Proving which isomer is lower

Example 1: disilene or triplet disilene, in 6-31G

A. Disilene (H₄Si₂, SMILES [SiH2]=[SiH2], with its heavy atoms numbered from the left). Its nuclei are fixed at these points, in Å:
Si1 −1.095 0.098 0
Si2 1.095 −0.098 0
H3 −1.85 −0.408 1.154
H4 −1.85 −0.408 −1.154
H5 1.85 0.408 −1.154
H6 1.85 0.408 1.154
We keep 12 electrons in 24 localized RHF/6-31G orbitals, and freeze 20 core electrons. They are 6 filled, 6 empty valence and 12 outer. Its Hartree–Fock energy is −580.00504 hartree.

B. Triplet disilene (H₄Si₂, SMILES [SiH2]=[SiH2], with its heavy atoms numbered from the left). Its nuclei are fixed at these points, in Å:
Si1 0.046 −1.111 −0.032
Si2 −0.046 1.111 −0.032
H3 −1.209 −1.772 −0.419
H4 0.682 −2.088 0.874
H5 1.209 1.772 −0.419
H6 −0.682 2.088 0.874
We keep 12 electrons in 24 localized ROHF/6-31G orbitals of the triplet, and freeze 20 core electrons. They are 5 filled, 2 half filled, 5 empty valence and 12 outer. Its Hartree–Fock energy is −579.99302 hartree.

Each has a Hamiltonian H in its orbitals, defined by its integrals rounded to doubles. Let E(A) and E(B) be their lowest energies as a singlet and a triplet respectively, in this finite basis and not the continuum. They are in millihartree, each measured from its own Hartree–Fock energy as rounded above. Hartree–Fock means the solution that our iterations reach, which need not be the lowest. Bounds are proved, rounding errors included, and other numbers are only computed. The bounds on each energy are rounded outwards, and their sums and differences come from the printed numbers. A solve can stop short of its optimum, usually by under 0.1 millihartree, so two solves of the same program can differ slightly. We want the change in total energy from A to B, with the nuclei fixed. Hartree–Fock puts it at 12.02, so it is D = 12.02 + E(B) − E(A).

To gauge the correlation, we look at some of the strongest pair excitations, which move both electrons of a filled orbital i to an empty one a. Each couples to Hartree–Fock by K = (ia|ia) and lies Δ above it, so mixing in that one alone changes the energy by Δ/2 − √(Δ²/4 + K²).
A. Pair excitations: π(Si1–Si2) → π*(Si1–Si2) has K = 94 and Δ = 308, which give −26.4; σ(Si2–H5) → σ*(Si2–H5) has K = 127 and Δ = 1249, which give −12.8.
B. Pair excitations: σ(Si2–H5) → σ*(Si2–H5) has K = 124 and Δ = 1257, which give −12.1; σ(Si2–H6) → σ*(Si2–H6) has K = 120 and Δ = 1306, which give −10.9.

A lower bound L comes from a semidefinite program that writes H − L as a sum of squares, plus terms that vanish at this electron number and spin. The P, Q and G conditions supply the squares O†O in which O is a sum of terms a_p a_q (P), of terms a†_p a†_q (Q), or of terms a†_p a_q and a constant (G). The T2′ condition supplies (C + u)†(C + u) + (C + v)(C + v)†, whose three-body parts cancel. Here C is a sum of cubic terms a†_p a_q a_r, and u and v are sums of single annihilators. For a singlet we use the doublet part of T2′, in which C has spin ½, and otherwise its terms that change S_z by ½, in the state with S_z = S. The dual program minimizes the energy over one- and two-electron density matrices that give the vanishing terms a zero mean and no allowed square a negative one. No real state need have these relaxed density matrices. A square's mean is a quadratic form in its coefficients, so each condition says that this form's matrix has no negative eigenvalue. To write it, we normal-order the terms with respect to Hartree–Fock, and count distinct products of spin-orbital operators as orthonormal.

Upper bounds come from selected-CI trial states. For each energy we try two or more choices of orbitals and starting point, suggested by a rough solve with T2′ in full, and keep the most promising.

Errors don't cancel when we bound each energy separately: a lower bound on D needs lower bounds on the energies that it adds and upper bounds on those that it subtracts. We first compute a series of bounds on each energy, from cheap to costly. To see which of them matter for D, we then start from the cheapest and bring in the others one at a time. Each step goes where the slack is, as judged from the bounds already in use. We estimate each energy as its trial state's plus the second-order perturbation correction, and a bound's slack as its distance from that estimate. If a lower bound passes the estimate, we measure the slack from that bound instead. Where a second-order correction has too many terms to sum, we estimate it from a random sample of them. Until the sign of D is proved, we aim to prove the sign of its present estimate. A lower bound is raised by allowing T2′ on more index triples pqr, with any u and v. Occupied means filled or half filled in Hartree–Fock, and outer orbitals are the empty ones beyond the valence shells. We give the lowest eigenvalue of that T2′ matrix at the previous lower bound's relaxed density matrices, in thousandths. A negative eigenvalue is a violation, and any above −0.05 is shown as 0.

We start with the smallest trial states, and the lower bounds from P, Q and G alone:
energy | determinants | in | upper bound | correction | estimate | lower bound
E(A) | 1,000 | natural orbitals | −123.90 | −29.68 | −153.58 | −206.41
E(B) | 2,000 | localized orbitals | −102.28 | −18.26 | −120.54 | −165.61
So D ≥ 12.02 − 165.61 + 123.90 = −29.69 and D ≤ 12.02 − 102.28 + 206.41 = 116.15, and we estimate D ≈ 45.06.

Step 1, aiming to prove D > 0. The slack that we can reduce is 29.68 above E(A) and 45.07 below E(B).
We take the next lower bound on E(B), which allows T2′ on the 2842 triples with at least two indices occupied, where the lowest eigenvalue is −30.8. Then E(B) ≥ −140.22, which gains 25.39.
So D ≥ 12.02 − 140.22 + 123.90 = −4.30.

Step 2, aiming to prove D > 0. The slack that we can reduce is 29.68 above E(A) and 19.68 below E(B).
We take the next trial state for E(A), of about 20,000 determinants. Then E(A) ≤ −150.56, which gains 26.66, and the correction of −5.78 makes the estimate −156.34.
So D ≥ 12.02 − 140.22 + 150.56 = 22.36.

That proves that A lies below B. We go on to narrow the interval.

Step 3. The slack that we can reduce is 50.07 below E(A), 5.78 above E(A), 19.68 below E(B) and 18.26 above E(B).
We take the next lower bound on E(A), which allows T2′ on the 2160 triples with at least two indices occupied, where the lowest eigenvalue is −27.7. Then E(A) ≥ −181.28, which gains 25.13.
So D ≤ 12.02 − 102.28 + 181.28 = 91.02.

Step 4. The slack that we can reduce is 24.94 below E(A), 5.78 above E(A), 19.68 below E(B) and 18.26 above E(B).
We take the next lower bound on E(A), which allows T2′ on the 6912 triples with at most one outer index, where the lowest eigenvalue is −14.1. Then E(A) ≥ −163.36, which gains 17.92.
So D ≤ 12.02 − 102.28 + 163.36 = 73.10.

Step 5. The slack that we can reduce is 7.02 below E(A), 5.78 above E(A), 19.68 below E(B) and 18.26 above E(B).
We take the next lower bound on E(B), which allows T2′ on the 6912 triples with at most one outer index, where the lowest eigenvalue is −9.5. Then E(B) ≥ −129.73, which gains 10.49.
So D ≥ 12.02 − 129.73 + 150.56 = 32.85.

Step 6. The slack that we can reduce is 7.02 below E(A), 5.78 above E(A), 9.19 below E(B) and 18.26 above E(B).
We take the next trial state for E(B), of about 10,000 determinants. Then E(B) ≤ −115.27, which gains 12.99, and the correction of −6.01 makes the estimate −121.28.
So D ≤ 12.02 − 115.27 + 163.36 = 60.11.

Step 7. The slack that we can reduce is 7.02 below E(A), 5.78 above E(A), 8.45 below E(B) and 6.01 above E(B).
We take the next lower bound on E(B), which allows T2′ on all 13824 triples, where the lowest eigenvalue is −2.2. Then E(B) ≥ −125.12, which gains 4.61.
So D ≥ 12.02 − 125.12 + 150.56 = 37.46.

Step 8. The slack that we can reduce is 7.02 below E(A), 5.78 above E(A) and 6.01 above E(B).
We take the next lower bound on E(A), which allows T2′ on all 13824 triples, where the lowest eigenvalue is −2.4. Then E(A) ≥ −158.25, which gains 5.11.
So D ≤ 12.02 − 115.27 + 158.25 = 55.00.

Step 9. The slack that we can reduce is 5.78 above E(A) and 6.01 above E(B).
We take the next trial state for E(B), of about 50,000 determinants. Then E(B) ≤ −120.25, which gains 4.98, and the correction of −3.11 makes the estimate −123.36.
So D ≤ 12.02 − 120.25 + 158.25 = 50.02.

Step 10. The slack that we can reduce is 5.78 above E(A) and 3.11 above E(B).
We take the next trial state for E(A), of about 400,000 determinants. Then E(A) ≤ −155.40, which gains 4.84, and the correction of −1.24 makes the estimate −156.64.
So D ≥ 12.02 − 125.12 + 155.40 = 42.30.

Step 11. The slack that we can reduce is 1.24 above E(A) and 3.11 above E(B).
We take the next trial state for E(B), of about 250,000 determinants. Then E(B) ≤ −122.23, which gains 1.98, and the correction of −1.60 makes the estimate −123.83.
So D ≤ 12.02 − 122.23 + 158.25 = 48.04.

Step 12. The slack that we can reduce is 1.24 above E(A) and 1.60 above E(B).
We take the next trial state for E(B), of about 1.4 million determinants. Then E(B) ≤ −123.37, which gains 1.14, and the correction of −0.54 makes the estimate −123.91.
So D ≤ 12.02 − 123.37 + 158.25 = 46.90.

Step 13. The slack that we can reduce is 1.24 above E(A).
We take the next trial state for E(A), of about 2.6 million determinants. Then E(A) ≤ −156.41, which gains 1.01, and the correction of −0.23 makes the estimate −156.64.
So D ≥ 12.02 − 125.12 + 156.41 = 43.31.

In the end 43.31 ≤ D ≤ 46.90, which is about 27.2 to 29.4 kcal/mol. The estimated slack that remains is 2.82 in the lower bounds and 0.77 in the upper bounds.

Example 2: triplet diphosphene or diphosphene, in 6-31G

The definitions and methods carry over from above, with every symbol now referring to this example.

A. Triplet diphosphene (H₂P₂, SMILES P=P, with its heavy atoms numbered from the left). Its nuclei are fixed at these points, in Å:
P1 0.075 −1.056 −0.059
P2 −0.075 1.056 −0.059
H3 −0.938 −1.262 0.888
H4 0.938 1.262 0.888
We keep 12 electrons in 20 localized ROHF/6-31G orbitals of the triplet, and freeze 20 core electrons. They are 5 filled, 2 half filled, 3 empty valence and 10 outer. Its Hartree–Fock energy is −682.47316 hartree.

B. Diphosphene (H₂P₂, SMILES P=P, with its heavy atoms numbered from the left). Its nuclei are fixed at these points, in Å:
P1 0.107 −1.002 0
P2 −0.107 1.002 0
H3 −1.271 −1.268 0
H4 1.271 1.268 0
We keep 12 electrons in 20 localized RHF/6-31G orbitals, and freeze 20 core electrons. They are 6 filled, 4 empty valence and 10 outer. Its Hartree–Fock energy is −682.48127 hartree.

Let E(A) and E(B) be their lowest energies as a triplet and a singlet respectively, in this finite basis and not the continuum. They are in millihartree, each measured from its own Hartree–Fock energy as rounded above. We want the change in total energy from A to B, with the nuclei fixed. Hartree–Fock puts it at −8.11, so it is D = −8.11 + E(B) − E(A).

A. Pair excitations: σ(P1–H3) → σ*(P1–H3) has K = 130 and Δ = 1308, which give −12.8; σ(P1–P2) → σ*(P1–P2) has K = 93 and Δ = 1129, which give −7.6.
B. Pair excitations: πz(P1–P2) → πz*(P1–P2) has K = 103 and Δ = 326, which give −29.8; σ(P1–H3) → σ*(P1–H3) has K = 134 and Δ = 1290, which give −13.8.

We start with the smallest trial states, and the lower bounds from P, Q and G alone:
energy | determinants | in | upper bound | correction | estimate | lower bound
E(A) | 993 | localized orbitals | −91.73 | −18.08 | −109.81 | −158.16
E(B) | 999 | localized orbitals | −128.54 | −21.15 | −149.69 | −198.37
So D ≥ −8.11 − 198.37 + 91.73 = −114.75 and D ≤ −8.11 − 128.54 + 158.16 = 21.51, and we estimate D ≈ −47.99.

Step 1, aiming to prove D < 0. The slack that we can reduce is 48.35 below E(A) and 21.15 above E(B).
We take the next lower bound on E(A), which allows T2′ on the 2254 triples with at least two indices occupied, where the lowest eigenvalue is −27.9. Then E(A) ≥ −132.96, which gains 25.20.
So D ≤ −8.11 − 128.54 + 132.96 = −3.69.

That proves that B lies below A. We go on to narrow the interval.

Step 2. The slack that we can reduce is 23.15 below E(A), 18.08 above E(A), 48.68 below E(B) and 21.15 above E(B).
We take the next lower bound on E(B), which allows T2′ on the 1728 triples with at least two indices occupied, where the lowest eigenvalue is −23.9. Then E(B) ≥ −173.83, which gains 24.54.
So D ≥ −8.11 − 173.83 + 91.73 = −90.21.

Step 3. The slack that we can reduce is 23.15 below E(A), 18.08 above E(A), 24.14 below E(B) and 21.15 above E(B).
We take the next lower bound on E(B), which allows T2′ on the 4000 triples with at most one outer index, where the lowest eigenvalue is −10.4. Then E(B) ≥ −159.14, which gains 14.69.
So D ≥ −8.11 − 159.14 + 91.73 = −75.52.

Step 4. The slack that we can reduce is 23.15 below E(A), 18.08 above E(A), 9.45 below E(B) and 21.15 above E(B).
We take the next lower bound on E(A), which allows T2′ on the 4000 triples with at most one outer index, where the lowest eigenvalue is −7.2. Then E(A) ≥ −123.52, which gains 9.44.
So D ≤ −8.11 − 128.54 + 123.52 = −13.13.

Step 5. The slack that we can reduce is 13.71 below E(A), 18.08 above E(A), 9.45 below E(B) and 21.15 above E(B).
We take the next trial state for E(B), of about 10,000 determinants. Then E(B) ≤ −146.96, which gains 18.42, and the correction of −4.22 makes the estimate −151.18.
So D ≤ −8.11 − 146.96 + 123.52 = −31.55.

Step 6. The slack that we can reduce is 13.71 below E(A), 18.08 above E(A), 7.96 below E(B) and 4.22 above E(B).
We take the next trial state for E(A), of about 5,000 determinants. Then E(A) ≤ −107.06, which gains 15.33, and the correction of −8.89 makes the estimate −115.95.
So D ≥ −8.11 − 159.14 + 107.06 = −60.19.

Step 7. The slack that we can reduce is 7.57 below E(A), 8.89 above E(A), 7.96 below E(B) and 4.22 above E(B).
We take the next trial state for E(A), of about 25,000 determinants. Then E(A) ≤ −112.22, which gains 5.16, and the correction of −3.58 makes the estimate −115.80.
So D ≥ −8.11 − 159.14 + 112.22 = −55.03.

Step 8. The slack that we can reduce is 7.72 below E(A), 3.58 above E(A), 7.96 below E(B) and 4.22 above E(B).
We take the next lower bound on E(B), which allows T2′ on all 8000 triples, where the lowest eigenvalue is −3.7. Then E(B) ≥ −153.07, which gains 6.07.
So D ≥ −8.11 − 153.07 + 112.22 = −48.96.

Step 9. The slack that we can reduce is 7.72 below E(A), 3.58 above E(A) and 4.22 above E(B).
We take the next lower bound on E(A), which allows T2′ on all 8000 triples, where the lowest eigenvalue is −3.6. Then E(A) ≥ −117.45, which gains 6.07.
So D ≤ −8.11 − 146.96 + 117.45 = −37.62.

Step 10. The slack that we can reduce is 3.58 above E(A) and 4.22 above E(B).
We take the next trial state for E(B), of about 100,000 determinants. Then E(B) ≤ −150.30, which gains 3.34, and the correction of −1.17 makes the estimate −151.47.
So D ≤ −8.11 − 150.30 + 117.45 = −40.96.

Step 11. The slack that we can reduce is 3.58 above E(A) and 1.17 above E(B).
We take the next trial state for E(A), of about 250,000 determinants. Then E(A) ≤ −115.20, which gains 2.98, and the correction of −0.99 makes the estimate −116.19.
So D ≥ −8.11 − 153.07 + 115.20 = −45.98.

Step 12. The slack that we can reduce is 0.99 above E(A) and 1.17 above E(B).
We take the next trial state for E(B), of about 1 million determinants. Then E(B) ≤ −151.39, which gains 1.09, and the correction of −0.18 makes the estimate −151.57.
So D ≤ −8.11 − 151.39 + 117.45 = −42.05.

Step 13. The slack that we can reduce is 0.99 above E(A) and 0.18 above E(B).
We take the next trial state for E(A), of about 1.2 million determinants. Then E(A) ≤ −115.97, which gains 0.77, and the correction of −0.24 makes the estimate −116.21.
So D ≥ −8.11 − 153.07 + 115.97 = −45.21.

Step 14. The slack that we can reduce is 0.18 above E(B).
We take the next trial state for E(B), of about 1.9 million determinants. Then E(B) ≤ −151.47, which gains 0.08, and the correction of −0.09 makes the estimate −151.56.
So D ≤ −8.11 − 151.47 + 117.45 = −42.13.

In the end −45.21 ≤ D ≤ −42.13, which is about −28.4 to −26.4 kcal/mol. The estimated slack that remains is 2.75 in the lower bounds and 0.33 in the upper bounds.

Example 3: germene or the triplet CH₄Ge (SMILES [CH][GeH3]), in 6-31G

The definitions and methods carry over from above, with every symbol now referring to this example.

A. Germene (CH₄Ge, SMILES C=[GeH2]). Its nuclei are fixed at these points, in Å:
C −1.465 0.092 0
Ge 0.329 −0.028 0
H3 −2.015 −0.111 −0.906
H4 −2.015 −0.111 0.906
H5 1.147 0.289 −1.221
H6 1.147 0.289 1.221
We keep 12 electrons in 29 localized RHF/6-31G orbitals, and freeze 30 core electrons. They are 6 filled, 6 empty valence and 17 outer. Its Hartree–Fock energy is −2115.11567 hartree.

B. The triplet CH₄Ge (SMILES [CH][GeH3]). Its nuclei are fixed at these points, in Å:
C 0.109 1.558 0
Ge −0.005 −0.293 0
H3 −0.416 2.489 0
H4 −0.725 −0.799 −1.216
H5 1.369 −0.87 0
H6 −0.725 −0.799 1.216
We keep 12 electrons in 29 localized ROHF/6-31G orbitals of the triplet, and freeze 30 core electrons. They are 5 filled, 2 half filled, 5 empty valence and 17 outer. Its Hartree–Fock energy is −2115.08034 hartree.

Let E(A) and E(B) be their lowest energies as a singlet and a triplet respectively, in this finite basis and not the continuum. They are in millihartree, each measured from its own Hartree–Fock energy as rounded above. We want the change in total energy from A to B, with the nuclei fixed. Hartree–Fock puts it at 35.33, so it is D = 35.33 + E(B) − E(A).

A. Pair excitations: π(C–Ge) → π*(C–Ge) has K = 116 and Δ = 388, which give −32.0; σ(C–H4) → σ*(C–H4) has K = 157 and Δ = 1746, which give −14.0.
B. Pair excitations: σ(C–H3) → σ*(C–H3) has K = 155 and Δ = 1836, which give −13.0; σ(Ge–H5) → σ*(Ge–H5) has K = 119 and Δ = 1283, which give −10.9.

We start with the smallest trial states, and the lower bounds from P, Q and G alone:
energy | determinants | in | upper bound | correction | estimate | lower bound
E(A) | 3,000 | localized orbitals | −173.02 | −19.67 | −192.69 | −245.12
E(B) | 998 | localized orbitals | −110.00 | −25.47 | −135.47 | −181.06
So D ≥ 35.33 − 181.06 + 173.02 = 27.29 and D ≤ 35.33 − 110.00 + 245.12 = 170.45, and we estimate D ≈ 92.55.

That already proves that A lies below B. We go on to narrow the interval.

Step 1. The slack that we can reduce is 52.43 below E(A), 19.67 above E(A), 45.59 below E(B) and 25.47 above E(B).
We take the next lower bound on E(A), which allows T2′ on the 1044 triples with q and r occupied, where the lowest eigenvalue is −18.4. Then E(A) ≥ −227.35, which gains 17.77.
So D ≤ 35.33 − 110.00 + 227.35 = 152.68.

Step 2. The slack that we can reduce is 34.66 below E(A), 19.67 above E(A), 45.59 below E(B) and 25.47 above E(B).
We take the next lower bound on E(B), which allows T2′ on the 1421 triples with q and r occupied, where the lowest eigenvalue is −20.4. Then E(B) ≥ −163.18, which gains 17.88.
So D ≥ 35.33 − 163.18 + 173.02 = 45.17.

Step 3. The slack that we can reduce is 34.66 below E(A), 19.67 above E(A), 27.71 below E(B) and 25.47 above E(B).
We take the next lower bound on E(A), which allows T2′ on the 9072 triples with at most one outer index, where the lowest eigenvalue is −20.3. Then E(A) ≥ −200.41, which gains 26.94.
So D ≤ 35.33 − 110.00 + 200.41 = 125.74.

Step 4. The slack that we can reduce is 7.72 below E(A), 19.67 above E(A), 27.71 below E(B) and 25.47 above E(B).
We take the next lower bound on E(B), which allows T2′ on the 9072 triples with at most one outer index, where the lowest eigenvalue is −17.8. Then E(B) ≥ −147.20, which gains 15.98.
So D ≥ 35.33 − 147.20 + 173.02 = 61.15.

Step 5. The slack that we can reduce is 7.72 below E(A), 19.67 above E(A), 11.73 below E(B) and 25.47 above E(B).
We take the next trial state for E(B), of about 5,000 determinants. Then E(B) ≤ −127.50, which gains 17.50, and the correction of −12.87 makes the estimate −140.37.
So D ≤ 35.33 − 127.50 + 200.41 = 108.24.

Step 6. The slack that we can reduce is 7.72 below E(A), 19.67 above E(A), 6.83 below E(B) and 12.87 above E(B).
We take the next trial state for E(A), of about 30,000 determinants. Then E(A) ≤ −187.28, which gains 14.26, and the correction of −5.50 makes the estimate −192.78.
So D ≥ 35.33 − 147.20 + 187.28 = 75.41.

Step 7. The slack that we can reduce is 7.63 below E(A), 5.50 above E(A), 6.83 below E(B) and 12.87 above E(B).
We take the next trial state for E(B), of about 50,000 determinants. Then E(B) ≤ −137.97, which gains 10.47, and the correction of −3.69 makes the estimate −141.66.
So D ≤ 35.33 − 137.97 + 200.41 = 97.77.

Step 8. The slack that we can reduce is 7.63 below E(A), 5.50 above E(A), 5.54 below E(B) and 3.69 above E(B).
We take the next lower bound on E(A), which allows T2′ on all 24389 triples, where the lowest eigenvalue is −2.1. Then E(A) ≥ −194.95, which gains 5.46.
So D ≤ 35.33 − 137.97 + 194.95 = 92.31.

Step 9. The slack that we can reduce is 5.50 above E(A), 5.54 below E(B) and 3.69 above E(B).
We take the next lower bound on E(B), which allows T2′ on all 24389 triples, where the lowest eigenvalue is −1.8. Then E(B) ≥ −142.95, which gains 4.25.
So D ≥ 35.33 − 142.95 + 187.28 = 79.66.

Step 10. The slack that we can reduce is 5.50 above E(A) and 3.69 above E(B).
We take the next trial state for E(A), of about 600,000 determinants. Then E(A) ≤ −192.09, which gains 4.81, and the correction of −1.34 makes the estimate −193.43.
So D ≥ 35.33 − 142.95 + 192.09 = 84.47.

Step 11. The slack that we can reduce is 1.34 above E(A) and 3.69 above E(B).
We take the next trial state for E(B), of about 250,000 determinants. Then E(B) ≤ −140.20, which gains 2.23, and the correction of −1.60 makes the estimate −141.80.
So D ≤ 35.33 − 140.20 + 194.95 = 90.08.

Step 12. The slack that we can reduce is 1.34 above E(A) and 1.60 above E(B).
We take the next trial state for E(B), of about 1.4 million determinants. Then E(B) ≤ −141.36, which gains 1.16, and the correction of −0.49 makes the estimate −141.85.
So D ≤ 35.33 − 141.36 + 194.95 = 88.92.

Step 13. The slack that we can reduce is 1.34 above E(A).
We take the next trial state for E(A), of about 1.4 million determinants. Then E(A) ≤ −192.68, which gains 0.59, and the correction of −0.76 makes the estimate −193.44.
So D ≥ 35.33 − 142.95 + 192.68 = 85.06.

In the end 85.06 ≤ D ≤ 88.92, which is about 53.4 to 55.8 kcal/mol. The estimated slack that remains is 2.61 in the lower bounds and 1.25 in the upper bounds.